Delsarte–Yudin bounds for 21 particles on a circle with the double-Gaussian potential exp(−1.5r²) − 0.5 exp(−4.5r²)

N = 21 classical particles lie on the unit circle in ℝ², and r is the chord between two. The energy E sums exp(−1.5r²) − 0.5 exp(−4.5r²) over all 210 pairs, and E₀ is its minimum. Particles may coincide.

Bounds are rounded outwards (lower ones down, upper ones up). Gaps and the slack on the trial come from the printed bounds.

Write exp(−1.5r²) − 0.5 exp(−4.5r²) as f(t), with t = x·y = 1 − r²/2. For a pair at the angle θ put P_k(t) = cos kθ. By the addition theorem, each structure factor S_k = 1 + (2/21) Σ_pairs P_k(t) is a sum of squares. For h = Σ c_k P_k,
E = 220.5 c₀ − 10.5 h(1) + Σ_pairs (f − h) + 10.5 Σ_(k≥1) c_k S_k,
so E₀ ≥ 220.5 c₀ − 10.5 h(1) if h ≤ f and c₁, c₂, … ≥ 0. Numerically f = 0.176 + 0.266 P₁ + 0.117 P₂ + 0.0158 P₃ − 0.0210 P₄ − 0.0232 P₅ − 0.0155 P₆ + … The negative P₄ term rules out h = f.

Linear programs find h, and interval arithmetic proves h ≤ f. The dual optimum (uncertified) gives a particle w partners at each contact point t, and its first negative S_k shows the least degree worth trying next.
degree | t (w) with w ≥ 0.01 | f(t) | lower bound | next S_k ≤ −0.002 (k ≤ 30) | seconds
1 | −0.05 (20) | 0.043 | 8.9 | S₂ = −19 | 0.03
2 | −1 (6.6), 0.339 (11.9), 1 (1.6) | 0.002, 0.136, 0.5 | 25.33 | S₃ = −14 | 0.02
3 | −0.898 (6.8), 0.128 (9.3), 1 (3.9) | 0.003, 0.073, 0.5 | 27.789 | S₆ = −8.0 | 0.04
6 | −1 (3.3), −0.763 (3.7), 0.13 (9.1), 1 (3.9) | 0.002, 0.005, 0.073, 0.5 | 27.836 | S₇ = −6.4 | 0.05
8 | −0.96 (5.4), −0.45 (2), 0.13 (8.7), 1 (4) | 0.003, 0.013, 0.073, 0.5 | 27.881 | S₁₀ = −2.4 | 0.05
11 | −0.962 (5.2), −0.74 (0.58), −0.396 (1.8), 0.14 (8.5), 1 (3.9) | 0.003, 0.005, 0.015, 0.076, 0.5 | 27.885 | S₁₂ = −1.3 | 0.07
15 | −0.968 (4.8), −0.873 (0.63), −0.565 (0.72), −0.334 (1.4), 0.134 (8.5), 1 (4) | 0.003, 0.004, 0.009, 0.018, 0.074, 0.5 | 27.886 | S₁₆ = −2.6 | 0.08
20 | −1 (0.19), …, −0.383 (1.6), −0.158 (0.24), 0.13 (8.4), 1 (4) | 0.002, …, 0.016, 0.031, 0.073, 0.5 | 27.887 | S₂₃ = −1.0 | 0.1
30 | −0.993 (0.32), …, −0.28 (0.29), −0.044 (0.14), 0.129 (8.4), 1 (4) | 0.003, …, 0.021, 0.044, 0.073, 0.5 | 27.887 | – | 0.1

The best of 300 descents puts the particles on 4 sites, to within r = 0.02: 1 site holding 6 and 3 sites holding 5. Pairs of sites lie at t = −1 (×1), −0.998 (×1), −0.030 (×2), 0.030 (×2). Its S_k start 0.023, 0.049, 0.17, 21, 0.012, 0.064. Its verified energy gives 27.887 ≤ E₀ ≤ 28.084. Random positions average 36.859, so the correlation energy (the amount that the upper bound saves) is 8.775. Relative to the correlation energy, the gap is 219% at degree 1, 31% at 2, 3.4% at 3, 2.8% at 6, 2.3% at 8, 2.3% at 11, 2.3% at 15, 2.2% at 20 and 2.2% at 30.

A short certificate is exactly
h = 0.15019 + 0.2258 P₁ + 0.0992 P₂ + 0.022 P₃ + 0.0018 P₆ + 0.001 P₇,
with h ≤ f proved on 12 subintervals. It has h(1) = 0.49999 against f(1) = 0.5, so E₀ ≥ 27.867. Its slack on the trial is 0.217. From unrounded values, the S_k supply 70.3% of that, including S₁ (25.4%), S₂ (23.7%), S₃ (18.4%) and S₇ (2.2%). The table shares out the rest, assigning the trial's pairs to the nearest local minimum of f − h.
t | P₁, P₂, P₃, P₆, P₇ | f | h | pairs | share of slack
−0.975 | −0.975, 0.901, −0.782, 0.224, −0.002 | 0.00267 | 0.00263 | 55 | 2.2%
−0.46 | −0.46, −0.577, 0.991, 0.963, −0.203 | 0.01252 | 0.01243 | 0 | 0%
0.134 | 0.134, −0.964, −0.392, −0.692, −0.808 | 0.07422 | 0.07412 | 110 | 27.3%
1 | 1, 1, 1, 1, 1 | 0.50000 | 0.49999 | 45 | 0.2%

The same h gives E₀ ≥ 0.075095N² − 0.249995N for every N.
N | lower | trial's sites × occupancy | upper
19 | 22.359 | 3×5 + 1×4 | 22.560
20 | 25.0381 | 4×5 | 25.0965
21 | 27.867 | 1×6 + 3×5 | 28.084
22 | 30.846 | 2×6 + 2×5 | 31.117
23 | 33.975 | 3×6 + 1×5 | 34.201

Must particles come close? If all pairs have r ≥ r₀, h ≤ f is only needed there, and degree 30 gives E ≥ 27.908 for r₀ = 0.02, E ≥ 28.020 for r₀ = 0.05 and E ≥ 29.14 for r₀ = 0.1. The last exceeds the upper bound, so every ground state has a pair with r < 0.1.